How much frustration a ferromagnet on a modulated face-centred cubic lattice survives, J = (−0.5, −0.25, J₃, −1)

Spins 1/2 sit on an infinite face-centred cubic lattice with a periodic pattern of couplings. Its 3D cell has four sites (A1 to A4), and A4(1,1,0) is A4 shifted by (1,1,0) cells. Each cell's 24 bonds form four symmetry classes:
class 1, J₁ = −0.5: A1–A4, A1–A4(1,1,0), A2–A3, A2–A3(1,−1,0) (making chains)
class 2, J₂ = −0.25: A1–A2, A1–A2(−1,0,0), A1–A2(0,1,0), A1–A2(−1,1,0), A3–A4(0,0,−1), A3–A4(1,0,−1), A3–A4(0,1,−1), A3–A4(1,1,−1) (making sheets)
class 3, J₃ > 0: A1–A4(1,0,0), A1–A4(0,1,0), A2–A3(1,0,0), A2–A3(0,−1,0) (making chains)
class 4, J₄ = −1: A1–A1(1,0,0), A1–A1(0,1,0), A2–A2(1,0,0), A2–A2(0,1,0), A3–A3(1,0,0), A3–A3(0,1,0), A4–A4(1,0,0), A4–A4(0,1,0) (making sheets)
H = Σ J Sᵢ·Sⱼ counts each bond once, with ħ = 1. Bound J₃*, the largest J₃ at which the fully polarized state is a ground state.

Bounds are rounded outwards (lower ones down, upper ones up). Gaps and percentages come from the printed bounds.

Let p₁, p₂, p₃, p₄ average the singlet projector Π = 1/4 − S·S by class. A cell's energy exceeds the polarized state's by 2p₁ + 2p₂ − 4J₃p₃ + 8p₄. Three spins obey aΠ₁₂ + bΠ₂₃ ≥ Π₁₃/(1/a + 1/b) for a, b > 0, like conductances in series. The path A1–A4(1,1,0)–A4(1,0,0) spans a class-3 bond. Sharing each ferromagnetic coupling among that path's symmetry copies gives 1/2 to its one class-1 bond and 2 to its one class-4 bond. So J₃* ≥ 1/(2 + 1/2) = 2/5.

To test magnons of long wavelength, tilt the spins by small angles proportional to u = 0, 0, 0, 1 on A1, A2, A3, A4, growing by 0, 0 and 1 per cell along the axes. A bond's Π is then proportional to (Δu)², and by class Σ(Δu)² is 2 × 1² = 2, 0, 2 × 1² = 2 and 0. So J₃* ≤ (0.5 × 2)/2 = 1/2 = 0.5.

Each of these optimized states lies below the polarized one for J₃ over its entry, by interval arithmetic.
state | J₃* ≤
four unentangled spins, repeated by (1,0,0) (0,1,0) (0,0,1), with p₃ = 0.50 | 0.501
two 12-site clusters, repeated by (2,0,0) (0,3,0) (0,0,1), with p₃ = 0.55 | 0.476
two 12-site clusters joined by six 4-site gates, repeated by (2,−2,0) (1,2,0) (0,0,1), with p₃ = 0.55 | 0.469
A search for compact bound states of two, three or four magnons found none that beats one magnon.

Spread the coefficients of 2p₁ + 2p₂ − 4J₃p₃ + 8p₄ over a cluster to make an operator W, perhaps with added terms whose weights cancel over equivalent places. If W ≥ 0, then summing its symmetry copies shows that no state lies below the polarized one, so J₃* ≥ J₃. Here are six of 50 clusters tried with tuned weights, each the best trade-off of bound and simplicity in its size range, except V, picked as a weaker contrast:
I, a triangle with three of its 22 neighbours: A1, A4, A4(1,0,0), A1(0,−1,0), A3(0,0,1), A4(0,1,0)
II, a triangle with five of its 22 neighbours: A1, A4, A4(1,0,0), A4(1,1,0), A3(0,0,1), A4(0,1,0), A1(0,−1,0), A1(0,1,0)
III, A1 with eight of its twelve neighbours and one further site: A1, A4, A4(1,1,0), A3(0,0,1), A4(1,0,0), A4(0,1,0), A1(1,0,0), A1(−1,0,0), A1(0,1,0), A1(0,−1,0)
IV, A1 with its twelve neighbours: A1, A2(−1,0,0), A2(0,1,0), A2, A2(−1,1,0), A4, A4(1,1,0), A4(1,0,0), A4(0,1,0), A1(1,0,0), A1(−1,0,0), A1(0,1,0), A1(0,−1,0)
V, a class-4 square with nine of its 26 neighbours: A1, A1(1,0,0), A1(1,1,0), A1(0,1,0), A2(0,1,0), A2, A2(1,1,0), A2(−1,1,0), A2(0,2,0), A4(1,0,0), A4(0,1,0), A4(2,1,0), A4(1,2,0)
VI, A1 with its twelve neighbours and two further sites: A1, A2(−1,0,0), A2(0,1,0), A2, A2(−1,1,0), A4, A4(1,1,0), A4(1,0,0), A4(0,1,0), A1(1,0,0), A1(−1,0,0), A1(0,1,0), A1(0,−1,0), A1(1,−1,0), A1(−1,1,0)
The table has the best J₃ at which a search by Newton's method certified each, to 0.001, with the number of free weights in brackets.
cluster | sites | equal weights | tuned weights | added pair terms | added four-site terms | gap relative to 0.469 | seconds
I | 6 | 0.428 | 0.435 (7) | none free | 0.438 (13) | 6.6% | 0.2
II | 8 | 0.428 | 0.442 (5) | none free | 0.443 (13) | 5.5% | 0.6
III | 10 | 0.442 | 0.446 (4) | 0.447 (6) | 0.448 (22) | 4.5% | 2
IV | 13 | 0.422 | 0.452 (7) | 0.454 (14) | not run | 3.2% | 5
V | 13 | 0.346 | 0.408 (4) | 0.409 (10) | not run | 13% | 6
VI | 15 | 0.425 | 0.454 (10) | 0.457 (20) | not run | 2.6% | 39

At J₃ = 0.45, number the sites of IV from 1 to 13 and share out these weights evenly:
Π, class 1, total 2: 1.11 over 1–6, 1–7; 0.89 over 8–10, 8–13, 9–11, 9–12
Π, class 2, total 2: 1.59 over 1–2, 1–3; 1.57 over 1–4, 1–5; −0.58 over 2–11, 2–13, 3–10, 3–12; −0.58 over 4–10, 4–13, 5–11, 5–12
Π, class 3, total −1.8: −1.1 over 1–8, 1–9; −0.7 over 6–11, 6–13, 7–10, 7–12
Π, class 4, total 8: 2.24 over 1–10, 1–11, 1–12, 1–13; −0.48 over 2–4, 2–5, 3–4, 3–5; 6.24 over 6–8, 6–9, 7–8, 7–9
Interval Cholesky factorization proves W ≥ 0.0053 outside the polarized multiplet, where it vanishes, so J₃* ≥ 0.45. The table's 0.452 comes from a separate certificate at that J₃, with the weights tuned to seven decimals.

The best lower bound is the table's entry for VI with added pair terms, whose certificate isn't printed. So 0.457 ≤ J₃* ≤ 0.469. Cluster VI closes 83% of the distance from 0.4 to 0.469. The softest single magnon found would put the threshold at 0.500, which the state of two 12-site clusters joined by six 4-site gates proves too high by at least 0.031.